Young-diagram inequalities for an SU(4) strip with three sites, one triangle and one hexagon per cell

For each n ∈ ℤ, the sites aₙ, bₙ and cₙ have four states (colours), P swaps two sites, and

H = Σₙ [P(aₙ, bₙ) + P(aₙ, cₙ) + 2 [P(aₙ, bₙ₊₁) + P(bₙ, cₙ) + P(cₙ, aₙ₊₂)]].

Bound the ground-state energy per cell, e, in exact rationals.

Bounds are rounded outwards (lower ones down, upper ones up). The gap and percentages come from the printed bounds.

Averaged over n, let x = ⟨P(aₙ, bₙ)⟩, y = ⟨P(aₙ, cₙ)⟩, z = ⟨P(aₙ, bₙ₊₁)⟩, u = ⟨P(bₙ, cₙ)⟩ and v = ⟨P(cₙ, aₙ₊₂)⟩, so that e = x + y + 2z + 2u + 2v. A block here is two groups of sites, with one coupling inside each and one between them. The sum P(A) of all swaps in a group equals Σ(column − row) over the boxes of its Young diagram, which has at most four rows and is written by row lengths. The swaps across are P(A; B) = P(A ∪ B) − P(A) − P(B), and α⊗β → γ gives the diagrams of A, B and A ∪ B. A block's lowest level is a linear inequality on the means, and a linear program combines these.

Single bonds give x ≥ −1, y ≥ −1, z ≥ −1, u ≥ −1 and v ≥ −1, so e ≥ −1 − 1 − 2 − 2 − 2 = −8. Such blocks of three or four gain nothing in x, y, z, u and v alone.

Blocks of five sites:
- P(c₁, b₃, c₃, b₄; a₃) is least for [211]⊗[1] → [2111], at −5 + 2 = −3, so x + y + z + v ≥ −3 (the last optimum had −4).
Then e = (x + y + z + v) + z + 2u + v ≥ −3 − 1 − 2 − 1 = −7. An optimal point is x = −2/3, y = −1/3, z = −1, u = −1, v = −1. Such blocks of six gain nothing in x, y, z, u and v alone.

Bring in the uncoupled p = ⟨P(aₙ, aₙ₊₁)⟩, q = ⟨P(bₙ, bₙ₊₁)⟩, r = ⟨P(aₙ, cₙ₊₁)⟩ and t = ⟨P(cₙ, bₙ₊₂)⟩, which must cancel in the end:
- 3P(a₁, a₂, b₂; c₂) − P(a₁, a₂, b₂) is least for [111]⊗[1] → [1111], at 3(−6 + 3) − (−3) = −6, tied with [21]⊗[1] → [211] and [3]⊗[1] → [31], so −x + 3y − z + 3u − p + 3r ≥ −6.
- 2P(b₁, b₂; a₁) − P(b₁, b₂) is least for [11]⊗[1] → [111], at 2(−3 + 1) − (−1) = −3, tied with [2]⊗[1] → [21], so 2x + 2z − q ≥ −3.
- 2P(c₁, b₃; a₃) − P(c₁, b₃) is least for [11]⊗[1] → [111], at 2(−3 + 1) − (−1) = −3, tied with [2]⊗[1] → [21], so 2x + 2v − t ≥ −3.
- P(c₁, a₂, c₃, b₄; a₃, b₃) is least for [211]⊗[2] → [2211], at −5 + 2 − 1 = −4, tied with [22]⊗[11] → [2211], [22]⊗[2] → [222] and [31]⊗[11] → [3111], so y + 2z + u + v + p + q + t ≥ −4.
- 2P(a₁, a₂; c₂) − P(a₁, a₂) is least for [11]⊗[1] → [111], at 2(−3 + 1) − (−1) = −3, tied with [2]⊗[1] → [21], so 2y − p + 2r ≥ −3.
- 2P(a₁, c₂; b₂) − P(a₁, c₂) is least for [11]⊗[1] → [111], at 2(−3 + 1) − (−1) = −3, tied with [2]⊗[1] → [21], so 2z + 2u − r ≥ −3.
Then e = (1/10)(−x + 3y − z + 3u − p + 3r) + (3/10)(x + y + z + v) + (1/5)(2x + 2z − q) + (1/5)(2x + 2v − t) + (1/5)(y + 2z + u + v + p + q + t) + (1/10)(2y − p + 2r) + (1/2)(2z + 2u − r) + (1/2)u + (11/10)v ≥ −3/5 − 9/10 − 3/5 − 3/5 − 4/5 − 3/10 − 3/2 − 1/2 − 11/10 = −69/10 = −6.9. An optimal point is x = −1/2, y = −3/5, z = −9/10, u = −1, v = −1, p = 1/5, q = 1/5, r = −4/5, t = 0.

All two-group blocks of up to six among nine consecutive sites (ordered a₁, b₁, c₁, a₂, …), with 24 unknowns, give e ≥ −6.5933 from 17 inequalities, a separate certificate that is not printed. The uncoupled p, q, r and t were picked with hindsight, by trying subsets of the means in this program's certificate.

From above, take products of antisymmetrized blocks. A swap is −1 inside one, and between blocks its mean is the chance of equal colours. Periods of 1, 2, 3 and 4 cells were searched.
- Single sites, repeated every cell: give colour 1 to a₁, colour 2 to b₁ and colour 3 to c₁. Then x = 0, y = 0, z = 0, u = 0 and v = 0, so e ≤ 0.
- Pairs, repeated every four cells: antisymmetrize a₁b₂ in colours {1, 2}, b₁c₁ in colours {3, 4}, c₂a₄ in colours {1, 2}, a₃b₄ in colours {1, 2}, b₃c₃ in colours {3, 4} and c₄a₆ in colours {3, 4}. Then x = (3×0 + 1/2)/4 = 1/8, y = 0, z = (−2×1 + 1/2 + 0)/4 = −3/8, u = (−2×1 + 1/2 + 0)/4 = −3/8 and v = (2×0 − 2×1)/4 = −1/2, so e ≤ −19/8 = −2.375.
- Up to four sites, repeated every four cells: antisymmetrize a₁b₁c₁b₂ in a singlet, a₂a₃b₃c₃ in a singlet and c₂a₄b₄c₄ in a singlet. Then x = (−3×1 + 1/4)/4 = −11/16, y = (−3×1 + 1/4)/4 = −11/16, z = (−2×1 + 2×1/4)/4 = −3/8, u = (−3×1 + 1/4)/4 = −11/16 and v = (3×1/4 − 1)/4 = −1/16, so e ≤ −29/8 = −3.625.

Numerically, weighted clusters of 8 sites certify e ≥ −6.487 (0.8 s for the best cluster tried), and a matrix-product state of bond dimension 32 certifies e ≤ −4.381 (12 s). The gap between the rational bounds −6.5933 (from all two-group blocks) and −29/8 is 2.97, about 47% of the best upper bound's depth below the infinite-temperature energy of 2.

The matrix-product state has x = −0.641, y = −0.633, z = −0.392, u = −0.918, v = −0.244, p = 0.064, q = 0.218, r = −0.060 and t = 0.252 (uncertified).

With coupling J on the z, u and v bonds, e = x + y + Jz + Ju + Jv. Leaving out the uncoupled pairs, the inequalities above give:

J | optimal x, y, z, u, v | e ≥
0 to 1 | −1, −1, −1, −1, 0 | −2 − 2J
1 to 4 | −2/3, −1/3, −1, −1, −1 | −1 − 3J